Sums of squares for the XXZ chain with three-spin hopping

Each site n ∈ ℤ has a spin ½, with Pauli matrices Xₙ, Yₙ, Zₙ, and

H = Σₙ [XₙXₙ₊₁ + YₙYₙ₊₁ + 0.25 (XₙZₙ₊₁Xₙ₊₂ + YₙZₙ₊₁Yₙ₊₂) + 0.5 ZₙZₙ₊₁].

Bound the ground-state energy per site, e, by writing H as a constant plus squares.

Bounds are rounded outwards (lower ones down, upper ones up), but values after ≈ are rounded to the nearest. Gaps come from the printed numbers.

Term by term, e ≥ −3. Anticommuting terms do better: (0.25X₁Z₂X₃ + X₂X₃ + Y₃Y₄ + 0.25Y₃Z₄Y₅)² = 2.125, which leaves 0.5Z₁Z₂, so e ≥ −0.5 − √2.125 ≥ −1.958.

A square A†A has a nonnegative mean, and a Pauli string's lies in [−1, 1]. Write ≃ for equality once summed over translates.
A = 3 + 2X₁X₂ + 2Y₂Y₃ has A†A = 17 + 12X₁X₂ + 12Y₂Y₃ ≃ 17 + 12X₁X₂ + 12Y₁Y₂.
B = 3 + X₁X₂ + 2Z₂Z₃ + Y₃Y₄ + X₁Z₂X₃ + Y₂Z₃Y₄ has B†B = 17 + 6X₁X₂ + 12Z₂Z₃ + 6Y₃Y₄ + 6X₁Z₂X₃ + 6Y₂Z₃Y₄ ≃ 17 + 6X₁X₂ + 6Y₁Y₂ + 12Z₁Z₂ + 6X₁Z₂X₃ + 6Y₁Z₂Y₃.
The summand of H is then ≃ (1/16) A†A + (1/24) B†B − 85/48, so e ≥ −85/48 ≈ −1.7708.

A better choice:
C = 5 − 4Z₃ − iY₁X₂ + 4iX₂Y₃ + 12iY₂X₃ + 5Y₃Y₄ + 9X₁Z₂X₃ − 2Y₃Z₄Y₅ has C†C = 312 − 40Z₃ + 216X₁X₂ − 32X₂X₃ + 96Y₂Y₃ + 96Z₂Z₃ + 50Y₃Y₄ − 8Y₁Y₃ + 90X₁Z₂X₃ + 120Y₂Z₃Y₄ − 20Y₃Z₄Y₅ − 48Y₂Z₃Z₄Y₅ ≃ 312 − 40Z₁ + 184X₁X₂ + 146Y₁Y₂ + 96Z₁Z₂ − 8Y₁Y₃ + 90X₁Z₂X₃ + 100Y₁Z₂Y₃ − 48Y₁Z₂Z₃Y₄.
D = 1 + 12Z₂ + 4Z₃ − 7iY₁X₂ + 4iX₂Y₃ + 12iY₂X₃ + Y₂Y₃ − 7Y₂Z₃Y₄ has D†D = 420 + 32Z₂ + 32Z₃ + 168Y₁Y₂ + 320X₂X₃ − 190Y₂Y₃ + 192Z₂Z₃ + 168Y₃Y₄ − 56Y₁Y₃ − 56Y₂Y₄ − 14Y₁Z₂Y₃ − 14Y₂Z₃Y₄ + 98Y₁Z₂Z₃Y₄ ≃ 420 + 64Z₁ + 320X₁X₂ + 146Y₁Y₂ + 192Z₁Z₂ − 112Y₁Y₃ − 28Y₁Z₂Y₃ + 98Y₁Z₂Z₃Y₄.
E = 1 + 10Z₂ − 2Z₃ − 10iY₁X₂ − 10iX₂Y₃ + 2iY₂X₃ − Y₂Y₃ + 10Y₁Z₂Y₃ has E†E = 410 + 40Z₂ − 8Z₃ + 400Y₁Y₂ + 80X₂X₃ + 406Y₂Y₃ − 80Z₂Z₃ + 400Y₁Y₃ + 40Y₁Z₂Y₃ ≃ 410 + 32Z₁ + 80X₁X₂ + 806Y₁Y₂ − 80Z₁Z₂ + 400Y₁Y₃ + 40Y₁Z₂Y₃.
The summand of H is then ≃ 0.00271 C†C + 0.00145 D†D + 0.00048 E†E − 1.65132 + 0.00024 Z₁ − 0.00104 X₁X₂ + 0.00576 Y₁Y₂ − 0.00016 Z₁Z₂ − 0.00792 Y₁Y₃ + 0.0061 X₁Z₂X₃ + 0.0004 Y₁Z₂Y₃ − 0.01202 Y₁Z₂Z₃Y₄, so e ≥ −1.68496, after subtracting the sizes of the leftover strings.

Matrix-product states of bond dimension χ give e ≤ −1.481 (χ = 2), −1.515 (χ = 4), −1.520 (χ = 8) and −1.521 (χ = 16 to 32). From its unrounded means, the best has ⟨C†C⟩ = 37.7, ⟨D†D⟩ = 17 and ⟨E†E⟩ = 23. With their weights these contribute 0.102 + 0.025 + 0.011 = 0.138 to its excess of about 0.164 over −1.68496, and the leftover strings the rest. The best product state found has −1.010, which puts the correlation energy at about 0.511. Gaps to −1.521 below are fractions of that.

A semidefinite program finds the best squares built from all strings, of limited length, in a window of sites, with leftover terms of H bounded by their size:

most factors | most sites spanned | window | strings | e ≥ | gap | time
1 | 1 | 4 | 13 | −3 | 289% | 0.02 s
1 | 1 | 12 | 37 | −3 | 289% | 0.03 s
2 | 2 | 4 | 40 | −1.688 | 33% | 0.03 s
2 | 2 | 10 | 112 | −1.587 | 13% | 0.1 s
2 | 3 | 6 | 100 | −1.606 | 17% | 0.1 s
3 | 3 | 4 | 112 | −1.687 | 32% | 0.08 s
3 | 3 | 6 | 208 | −1.589 | 13% | 0.6 s
2 | 3 | 10 | 184 | −1.567 | 9.0% | 0.5 s
3 | 3 | 8 | 304 | −1.568 | 9.2% | 3 s
3 | 4 | 6 | 397 | −1.588 | 13% | 4 s

So −1.567 ≤ e ≤ −1.521. The lower bound comes from the row (2, 3, 10), by a separate certificate that is not printed. The row (2, 3, 10) falls from −1.567 to −1.585 when the squares may not use Zₙ anywhere, −1.579 without YₙXₙ₊₁, −1.579 without XₙYₙ₊₁, −1.570 without ZₙZₙ₊₁, −1.570 without Xₙ, −1.570 without Yₙ, −1.568 without XₙXₙ₊₁ and −1.568 without YₙYₙ₊₁. Other strings, which it uses no more than these, were not tested.

uncertified mean | best row's optimum | trial state
XₙXₙ₊₁ | −0.631 | −0.621
YₙYₙ₊₁ | −0.631 | −0.620
XₙZₙ₊₁Xₙ₊₂ | −0.115 | −0.084
YₙZₙ₊₁Yₙ₊₂ | −0.115 | −0.083
ZₙZₙ₊₁ | −0.494 | −0.475
Zₙ | −0.093 | −0.086
YₙYₙ₊₂ | 0.349 | 0.328
YₙZₙ₊₁Zₙ₊₂Yₙ₊₃ | 0.275 | 0.183